Ising model on the stuffed honeycomb lattice, with J₁, J₁′, J₂, J₃ and h

The infinite stuffed honeycomb lattice consists of the integer points (x, y), of type A where x − y is divisible by 3 and B elsewhere, with metric R² = x² + xy + y². Each site has a spin σ = ±1, and H = Σ J σᵢσⱼ − Σ h σᵢ, counting each pair once, with couplings labelled by symmetry class.

class | R² | example | pairs per site
1 | 1 | (0,0) to (1,0), A–B | 2
1′ | 1 | (1,0) to (0,1), B–B | 1
2 | 3 | (2,0) to (0,1), B–B | 2
3 | 4 | (0,0) to (2,0), A–B | 2

Bound the ground-state energy per site, E₀, for (J₁, J₁′, J₂, J₃, h) = (−4, 3, 2, 1, 8), (3, 2, 1, −1, 7), (−4, 3, 3, 1, 5), (4, 3, 3, 1, 25), (3, 3, 1, 1, 1) and (4, −3, 4, −1, 10).

With spatial averages M = ⟨σ⟩ and C = ⟨σᵢσⱼ⟩, the energy per site is E = 2J₁C₁ + J₁′C₁′ + 2J₂C₂ + 2J₃C₃ − (1/3)hM_A − (2/3)hM_B. An inequality that holds in every state of a small cluster can be averaged over all the cluster's symmetry images. That makes it a linear constraint on these moments in any configuration, periodic or not. Below, a, b, c, … are the values on a cluster's sites, in order, and brackets give the classes of their pairs. Each step adds a constraint that the last optimum violates, and minimizes E again. The steps were picked from a wider search, with the final certificate known.

For (−4, 3, 2, 1, 8), E = −(8/3)M_A − (16/3)M_B − 8C₁ + 3C₁′ + 4C₂ + 2C₃. Term by term, E ≥ −25 at the moments (M_A, M_B, C₁, C₁′, C₂, C₃) = (1, 1, 1, −1, −1, −1).
On the pair a (1,0), b (0,1) [types BB; in class 1′], L₁ = ⟨(1−a)(1−b)⟩ = 1 − 2M_B + C₁′ ≥ 0. It was −2 at the last optimum; now linear programming gives E ≥ −59/3 at (1, 0, 1, −1, −1, −1).
On (0,0), (2,0) [types AB; in class 3], L₂ = ⟨(1−a)(1−b)⟩ = 1 − M_A − M_B + C₃ ≥ 0. It was −1; now E ≥ −53/3 at (1, 0, 1, −1, −1, 0).
On (0,0), (1,0) [types AB; in class 1], L₃ = ⟨(1−a)(1+b)⟩ = 1 − M_A + M_B − C₁ ≥ 0. It was −1; now E ≥ −17 at (0, 0, 1, −1, −1, −1).
On the triangle a (−1,0), b (0,0), c (0,1) [types BAB; ab, bc in class 1; ac in 2], ⟨(a−b+c)²⟩ = 3 − 4C₁ + 2C₂ ≥ 1, as the sum is odd, so L₄ = 1 − 2C₁ + C₂ ≥ 0. It was −2; now E ≥ −29/3 at (1, 0, 0, −1, −1, 0).
On (2,0), (0,1), (1,2) [types BBB; all pairs in class 2], (a+b+c)² ≥ 1 gives L₅ = 1 + 3C₂ ≥ 0. It was −2; now E ≥ −85/9 at (2/3, 0, 1/3, −1, −1/3, −1/3).
On (0,0), (1,0), (0,1) [types ABB; ab, ac in 1; bc in 1′], (b+c−a)² ≥ 1 gives L₆ = 1 − 2C₁ + C₁′ ≥ 0. It was −2/3; now E ≥ −79/9 at (1, 1/3, 1/3, −1/3, −1/3, 1/3).
On the centred triangle a (1,−1), b (1,0), c (2,0), d (0,1) [types BBBB; ab, bc, bd in 1′; ac, ad, cd in 2], ⟨(a+b+c+d−1)²⟩ = 5 − 8M_B + 6C₁′ + 6C₂ ≥ 1, so L₇ = 2 − 4M_B + 3C₁′ + 3C₂ ≥ 0. It was −4/3; now E ≥ −25/3 at (1, 1/2, 1/2, 0, 0, 1/2).
The certificate is E + 25/3 = (4/3)L₁ + 2L₂ + (2/3)L₃ + 3L₄ + (2/3)L₆ + (1/3)L₇, in which no term is negative. From above, a search of periodic cells suggests σ = −1 only at (0,1), (2,1), with periods (2,2), (−2,4) (12-site 2×2 cell). Per cell 6 of 24, 6 of 12, 12 of 24 and 6 of 24 pairs are antiparallel, which matches the optimum, so E₀ = −25/3.
Relative to the ordering energy (a uniformly random configuration’s energy minus this one’s), 25/3, the gap went 200%, 136%, 112%, 104%, 16%, 13%, 5.3%, 0, and dropping one constraint reopens it to 8.0% (L₁), 36% (L₂), 48% (L₄), 11% (L₆) or 5.3% (L₇). Dropping just L₃ costs nothing. The simpler choice of σ = −1 only at (0,1), (0,2), with periods (3,0), (0,3) (9-site √3×√3 cell) has moments (1, 1/3, 1/3, 1/9, −1/3, 1/3), so the certificate's nonzero terms are L₁ = 4/9 and L₆ = 4/9, and it lies (4/3)·(4/9) + (2/3)·(4/9) = 8/9 above the lower bound.

For (3, 2, 1, −1, 7), E = −(7/3)M_A − (14/3)M_B + 6C₁ + 2C₁′ + 2C₂ − 2C₃. With L₁ to L₇, E ≥ −41/3 at (1, 1, −1, 1, −1/3, 1).
On the sites of L₃, L₈ = ⟨(1−a)(1−b)⟩ = 1 − M_A − M_B + C₁ ≥ 0. It was −2; now E ≥ −19/2 at (1/2, −1/2, −1, −1, −1/3, 1).
On the sites of L₆, (a+b+c)² ≥ 1 gives L₉ = 1 + 2C₁ + C₁′ ≥ 0. It was −2; now E ≥ −9 at (−1, 1, −1, 1, −1/3, 1).
On (2,0), (0,1) [types BB; in class 2], L₁₀ = ⟨(1−a)(1−b)⟩ = 1 − 2M_B + C₂ ≥ 0. It was −4/3; now E ≥ −205/27 at (1/9, 1/3, −5/9, 1/9, −1/3, 1).
On (0,0), (1,0), (2,0) [types ABB; ab in 1; bc in 1′; ac in 3], (a+b−c)² ≥ 1 gives L₁₁ = 1 + C₁ − C₁′ − C₃ ≥ 0. It was −2/3; now E ≥ −62/9 at (2/3, 0, −1/3, −1/3, −1/3, 1).
On the sites of L₂, L₁₂ = ⟨(1−a)(1+b)⟩ = 1 − M_A + M_B − C₃ ≥ 0. It was −2/3; now E ≥ −61/9 at (1/3, 1/3, −1/3, −1/3, 1/9, 1).
On the rhombus a (0,0), b (1,0), c (−1,1), d (0,1) [types ABBB; ab, ac, ad in 1; bd, cd in 1′; bc in 2], ⟨(a+b+c+d−1)²⟩ = 5 − 2M_A − 6M_B + 6C₁ + 4C₁′ + 2C₂ ≥ 1, so L₁₃ = 2 − M_A − 3M_B + 3C₁ + 2C₁′ + C₂ ≥ 0. It was −8/9; now E ≥ −149/27 at (5/9, 1/3, −1/9, 1/9, −1/3, 7/9).
On the centred triangle a (1,−1), b (−1,0), c (0,0), d (0,1) [types BBAB; ac, bc, cd in 1; ab, ad, bd in 2], ⟨(a+b+c+d−1)²⟩ = 5 − 2M_A − 6M_B + 6C₁ + 6C₂ ≥ 1, so L₁₄ = 2 − M_A − 3M_B + 3C₁ + 3C₂ ≥ 0. It was −8/9; now E ≥ −11/2 at (1/2, 1/2, 0, 0, 0, 1).
The certificate is E + 11/2 = (1/6)L₇ + (1/4)L₈ + (11/8)L₁₁ + (5/8)L₁₂ + (23/16)L₁₃ + (1/48)L₁₄. Take σ = −1 only at (0,0), (2,0), (0,2), with periods (2,2), (−2,4) (12-site 2×2 cell). Per cell 12 of 24, 6 of 12, 12 of 24 and 0 of 24 pairs are antiparallel, which matches the optimum, so E₀ = −11/2.
Relative to the ordering energy, 11/2, the gap went 148%, 73%, 64%, 38%, 25%, 23%, 0.34%, 0, and dropping one constraint reopens it to 15% (L₁₁), 11% (L₁₂), 23% (L₁₃) or 0.34% (L₁₄). Dropping just L₇ or L₈ costs nothing. For general couplings the multipliers are (h − 3J₁ − 3J₃)/6 on L₇, (3h − 4J₁ − 2J₁′ − 4J₂)/4 on L₈, (h − 2J₁′ − 4J₂ − 12J₃)/8 on L₁₁, (2J₁′ + 4J₂ − 4J₃ − h)/8 on L₁₂, (12J₁ + 6J₁′ − 4J₂ − 3h)/16 on L₁₃ and (12J₁ − 6J₁′ + 36J₂ + 24J₃ − 5h)/48 on L₁₄. Varying h alone, the proof holds for 20/3 ≤ h ≤ 36/5. Below 20/3 the structure is beaten by σ = −1 only where x + y ≡ 0 mod 2 (6-site cell), with moments (0, 0, −1/3, −1/3, −1/3, 1).

For (−4, 3, 3, 1, 5), E = −(5/3)M_A − (10/3)M_B − 8C₁ + 3C₁′ + 6C₂ + 2C₃. With L₁ to L₁₄, E ≥ −23/3 at (0, 0, 1/3, −1/3, −1/3, −1).
The certificate is E + 23/3 = (5/3)L₂ + (9/4)L₄ + (5/6)L₅ + (7/4)L₆ + (5/12)L₇ + (1/3)(1 + C₃). Take σ = −1 only where x − y ≡ 0, 1, 5 mod 6 (6-site cell). Per cell 4 of 12, 4 of 6, 8 of 12 and 12 of 12 pairs are antiparallel, which matches the optimum, so E₀ = −23/3.
Relative to the ordering energy, 23/3, dropping one constraint reopens the gap to 22% (L₂), 25% (L₄), 8.7% (L₅), 12% (L₆) or 7.2% (L₇). As C₁ = 1/3 − (1/2)L₄ + (1/6)L₅, any configuration within ε of E₀ has 1/3 − (2/9)ε ≤ C₁ ≤ 1/3 + (1/5)ε.

For (4, 3, 3, 1, 25), E = −(25/3)M_A − (50/3)M_B + 8C₁ + 3C₁′ + 6C₂ + 2C₃. With L₁ to L₁₄, E ≥ −25/2 at (1/2, 1/2, 0, 0, 0, 0).
On a (1,−1), b (0,0), c (1,0), d (2,0), e (0,1) [types BABBB; ab, bc, be in 1; ac, cd, ce in 1′; ad, ae, de in 2; bd in 3], ⟨(a+b+c+d+e−2)²⟩ = 9 − 4M_A − 16M_B + 6C₁ + 6C₁′ + 6C₂ + 2C₃ ≥ 1, so L₁₅ = 4 − 2M_A − 8M_B + 3C₁ + 3C₁′ + 3C₂ + C₃ ≥ 0. It was −1; now E ≥ −110/9 at (1, 1/3, 1/3, 1/9, −1/3, 1/3).
The certificate is E + 110/9 = (31/18)L₂ + (13/18)L₇ + (11/2)L₈ + (4/3)L₁₀ + (5/9)L₁₄ + (5/18)L₁₅. Take σ = −1 only at (0,1), (0,2), with periods (3,0), (0,3) (9-site √3×√3 cell). Per cell 6 of 18, 4 of 9, 12 of 18 and 6 of 18 pairs are antiparallel, which matches the optimum, so E₀ = −110/9.
Relative to the ordering energy, 110/9, the gap went 2.3%, 0, and dropping one constraint reopens it to 11% (L₂), 15% (L₈), 5.0% (L₁₀) or 2.3% (L₁₅). Dropping just L₇ or L₁₄ costs nothing. For general couplings the multipliers are (12J₂ + 24J₃ + h − 12J₁ − 2J₁′)/18 on L₂, (4J₁′ + 12J₂ + h − 12J₁ − 12J₃)/18 on L₇, (h − 2J₁ − 6J₃)/2 on L₈, (h − 3J₁ − 2J₁′ − 3J₃)/3 on L₁₀, (3J₁ − J₁′ + 6J₂ + 3J₃ − h)/9 on L₁₄ and (12J₁ + 2J₁′ − 12J₂ + 12J₃ − h)/18 on L₁₅. Varying h alone, the proof holds for 21 ≤ h ≤ 30. Below 21 the structure is beaten by σ = −1 only where x − y ≡ 1, 5 mod 6 (6-site cell), with moments (1, 0, 0, −1/3, −1/3, 0). Above 30 it is beaten by σ = −1 only at (0,1), (2,1), with periods (2,2), (−2,4) (12-site 2×2 cell), with moments (1, 1/2, 1/2, 0, 0, 1/2).

For (3, 3, 1, 1, 1), E = −(1/3)M_A − (2/3)M_B + 6C₁ + 3C₁′ + 2C₂ + 2C₃. With L₁ to L₁₅, E ≥ −17/3 at (0, 0, −1/3, −1/3, −1/3, −1).
On (0,0), (2,0), (0,1) [types ABB; ac in 1; bc in 2; ab in 3], (a+b+c)² ≥ 1 gives L₁₆ = 1 + C₁ + C₂ + C₃ ≥ 0. It was −2/3; now E ≥ −74/15 at (3/5, −2/5, 0, −1, −1/5, −4/5).
On (1,0), (2,0), (0,1) [types BBB; ab, ac in 1′; bc in 2], (a+b+c)² ≥ 1 gives L₁₇ = 1 + 2C₁′ + C₂ ≥ 0. It was −6/5; now E ≥ −14/3 at (−1/5, 1/5, −1/5, −3/5, 1/5, −1).
On the sites of L₁₅, ⟨(a+b+c+d+e)²⟩ = 5 + 6C₁ + 6C₁′ + 6C₂ + 2C₃ ≥ 1, so L₁₈ = 2 + 3C₁ + 3C₁′ + 3C₂ + C₃ ≥ 0. It was −4/5; now E ≥ −40/9 at (−1/3, 1/3, −1/3, −1/3, 1/3, −1).
On the sites of L₁₁, (a+b+c)² ≥ 1 gives L₁₉ = 1 + C₁ + C₁′ + C₃ ≥ 0. It was −2/3; now E ≥ −25/6 at (1/2, 0, −1/2, 0, 0, −1/2).
On the sites of L₁₅, ⟨(a+2b+c+d+e−1)²⟩ = 9 − 4M_A − 8M_B + 12C₁ + 6C₁′ + 6C₂ + 4C₃ ≥ 1, so L₂₀ = 4 − 2M_A − 4M_B + 6C₁ + 3C₁′ + 3C₂ + 2C₃ ≥ 0. It was −1; now E ≥ −4 at (1, −1/2, −1/2, 0, 0, −1/2).
The certificate is E + 4 = (3/2)L₉ + L₁₆ + (1/6)L₁₈ + (1/2)L₁₉ + (1/6)L₂₀. Take σ = −1 only at (0,0), (3,0), (0,1), (1,1), (2,1), (0,3), with periods (2,2), (−2,4) (12-site 2×2 cell). Per cell 18 of 24, 6 of 12, 12 of 24 and 18 of 24 pairs are antiparallel, and the moments are (−1, 1/2, −1/2, 0, 0, −1/2), so E₀ = −4.
Relative to the ordering energy, 4, the gap went 42%, 23%, 17%, 11%, 4.2%, 0, and dropping one constraint reopens it to 30% (L₉), 33% (L₁₆), 5.6% (L₁₈), 8.3% (L₁₉) or 4.2% (L₂₀). The simpler choice of σ = −1 on type A and σ = +1 on type B has moments (−1, 1, −1, 1, 1, −1), so the certificate's nonzero term is L₁₈ = 4, and it lies (1/6)·4 = 2/3 above the lower bound.

For (4, −3, 4, −1, 10), E = −(10/3)M_A − (20/3)M_B + 8C₁ − 3C₁′ + 8C₂ − 2C₃. With L₁ to L₂₀, E ≥ −83/9 at (1, 1/3, 1/3, 1, −1/3, 1/3).
On the sites of L₁₇, (b+c−a)² ≥ 1 gives L₂₁ = 1 − 2C₁′ + C₂ ≥ 0. It was −4/3; now E ≥ −167/21 at (5/7, 3/7, 1/7, 3/7, −1/7, 5/7).
On a (2,−1), b (0,0), c (1,0), d (2,0), e (0,1), f (2,1), g (0,2) [types AABBBBB], add these lines, whose means follow the arrows:
  −(a + b) → −2M_A
  ad + be → 2C₁
  −(cd + ce + df + eg) → −4C₁′
  cf + cg + fg → 3C₂
  −(ae + af + bd + bg) → −4C₃
Over 2⁷ states the least sum is −5, so L₂₂ = 5 − 2M_A + 2C₁ − 4C₁′ + 3C₂ − 4C₃ ≥ 0. It was −8/7; now E ≥ −53/7 at (5/7, −1/7, −3/7, 3/7, −1/7, 1/7).
The certificate is E + 53/7 = (8/21)L₈ + (11/21)L₁₁ + (1/7)L₁₂ + (15/7)L₁₄ + (4/7)L₂₁ + (1/3)L₂₂. Take σ = −1 only where 4x − y ≡ 0, 2, 7, 8, 10, 11, 13, 14, 19 mod 21 (21-site √7×√7 cell). Per cell 30 of 42, 6 of 21, 24 of 42 and 18 of 42 pairs are antiparallel, which matches the optimum, so E₀ = −53/7.
Relative to the ordering energy, 53/7, the gap went 22%, 5.0%, 0, and dropping one constraint reopens it to 2.2% (L₈), 10% (L₁₁), 0.58% (L₁₂), 36% (L₁₄), 7.5% (L₂₁) or 5.0% (L₂₂). As M_A = 5/7 − (9/14)L₈ + (3/7)L₁₁ − (3/7)L₁₂ + (1/14)L₁₄ − (3/14)L₂₁, any configuration within ε of E₀ has 5/7 − 3ε ≤ M_A ≤ 5/7 + (9/11)ε.

The searches whose results were kept took 0.8 s.